The second gap of the optical superlattice −5 cos 2x + 8 cos 6x

An atom on the infinite line has H = −d²/dx² + V with V = −5 cos 2x + 8 cos 6x, of period π, in recoil units. Bound the gap between bands 2 and 3.

Bounds are rounded outwards (lower ones down, upper ones up). Percentages, and bounds on the gap for this V, come from the printed numbers.

V is even, so by Floquet theory gap n lies between the levels aₙ and bₙ that grow out of cos nx and sin nx. Here they are a₂ and b₂, of period π. Subdividing the period proves V ≥ v = −10.7, against −13 from the amplitudes alone.

a₂ is the second level among 1, cos 2x, cos 4x, …, where
V × 1 = −5 cos 2x + 8 cos 6x
V cos 2x = −2.5 + 1.5 cos 4x + 4 cos 8x
V cos 4x = 1.5 cos 2x − 2.5 cos 6x + 4 cos 10x
V cos 6x = 4 − 2.5 cos 4x − 2.5 cos 8x + 4 cos 12x
Twice the mean of f(H − E)g, for f and g up to cos 6x, is the matrix

  [−2E, −5, 0, 8]
  [−5, 4 − E, 1.5, 0]
  [0, 1.5, 16 − E, −2.5]
  [8, 0, −2.5, 36 − E]

At E = 5.7 its pivots in Gaussian elimination (exact in sign) are −11.4, 0.493, 5.74 and −0.714. As two are negative, min–max gives a₂ < 5.7. On the omitted waves H − E ≥ q² + v − E, where q ≥ 8 is the wave number. So the Schur complement is at least the matrix minus Σ uuᵀ/(q² + v − E), with u each wave's column of couplings. For the lower bound take E = 5.46:

omitted | u | denominator
cos 8x | (0, 4, 0, −2.5) | 64 − 10.7 − 5.46 = 47.84
cos 10x | (0, 0, 4, 0) | 100 − 10.7 − 5.46 = 83.84
cos 12x | (0, 0, 0, 4) | 144 − 10.7 − 5.46 = 127.84

The entries that change are
(2, 2): −1.46 − 16/47.84 ≈ −1.79445
(2, 4): 0 + 10/47.84 ≈ 0.20903
(3, 3): 10.54 − 16/83.84 ≈ 10.34916
(4, 4): 30.54 − 6.25/47.84 − 16/127.84 ≈ 30.28420

The pivots become −10.9, 0.495, 5.80 and 1.10. As only one is negative, a₂ ≥ 5.46.

b₂ is the lowest level among sin 2x, sin 4x, sin 6x, …, where
V sin 2x = −6.5 sin 4x + 4 sin 8x
V sin 4x = −6.5 sin 2x − 2.5 sin 6x + 4 sin 10x
V sin 6x = −2.5 sin 4x − 2.5 sin 8x + 4 sin 12x
V sin 8x = 4 sin 2x − 2.5 sin 6x − 2.5 sin 10x + 4 sin 14x
Up to sin 8x the matrix is

  [4 − E, −6.5, 0, 4]
  [−6.5, 16 − E, −2.5, 0]
  [0, −2.5, 36 − E, −2.5]
  [4, 0, −2.5, 64 − E]

At E = 0.93 its pivots are 3.07, 1.31, 30.3 and −3.17. As one is negative, b₂ < 0.93. For the lower bound take E = 0.88:

omitted | u | denominator
sin 10x | (0, 4, 0, −2.5) | 100 − 10.7 − 0.88 = 88.42
sin 12x | (0, 0, 4, 0) | 144 − 10.7 − 0.88 = 132.42
sin 14x | (0, 0, 0, 4) | 196 − 10.7 − 0.88 = 184.42

The entries that change are
(2, 2): 15.12 − 16/88.42 ≈ 14.939
(2, 4): 0 + 10/88.42 ≈ 0.113
(3, 3): 35.12 − 16/132.42 ≈ 34.999
(4, 4): 63.12 − 6.25/88.42 − 16/184.42 ≈ 62.963

The pivots become 3.12, 1.40, 30.5 and 1.57. As none is negative, b₂ ≥ 0.88.

So 4.53 ≤ a₂ − b₂ ≤ 4.82. With other numbers of waves in each sector:

waves | b₂ | a₂ | uncertainty/gap | time
2 | [0.82, 1.16] | [4.0, 6.1] | 53% | 2 ms
3 | [0.84, 1.13] | [5.33, 5.90] | 19% | 3 ms
4 | [0.885, 0.921] | [5.46, 5.70] | 6.0% | 3 ms
5 | [0.88901, 0.88949] | [5.5082, 5.5103] | 0.056% | 2 ms
6 | [0.88903, 0.88935] | [5.50843, 5.50940] | 0.028% | 2 ms
7 | [0.889051, 0.889074] | [5.50850, 5.50878] | 0.0066% | 2 ms
8 | [0.88905202, 0.88905215] | [5.50851953, 5.50852017] | 1.7×10⁻⁵% | 2 ms

The gap therefore lies in [4.61946738, 4.61946815].

Perturbatively, a₂ − b₂ is about twice the amplitude for scattering from wave number −2 to 2. Keeping only forward steps:
−2 → 0 → 2: (−2.5)×(−2.5)/4 ≈ 1.563
Twice that is about 3.13, which is 0.678 times the true value.

Changing one amplitude:

amplitude of cos 6x | a₂ − b₂
−8 | [−0.0842, −0.0841]
0 | [2.12, 2.13]
4 | [3.49, 3.50]
8 | [4.61, 4.62]
16 | [5.87, 5.88]
24 | [6.44, 6.45]

The change of sign proves that gap 2 closes for some amplitude between −8 and 0.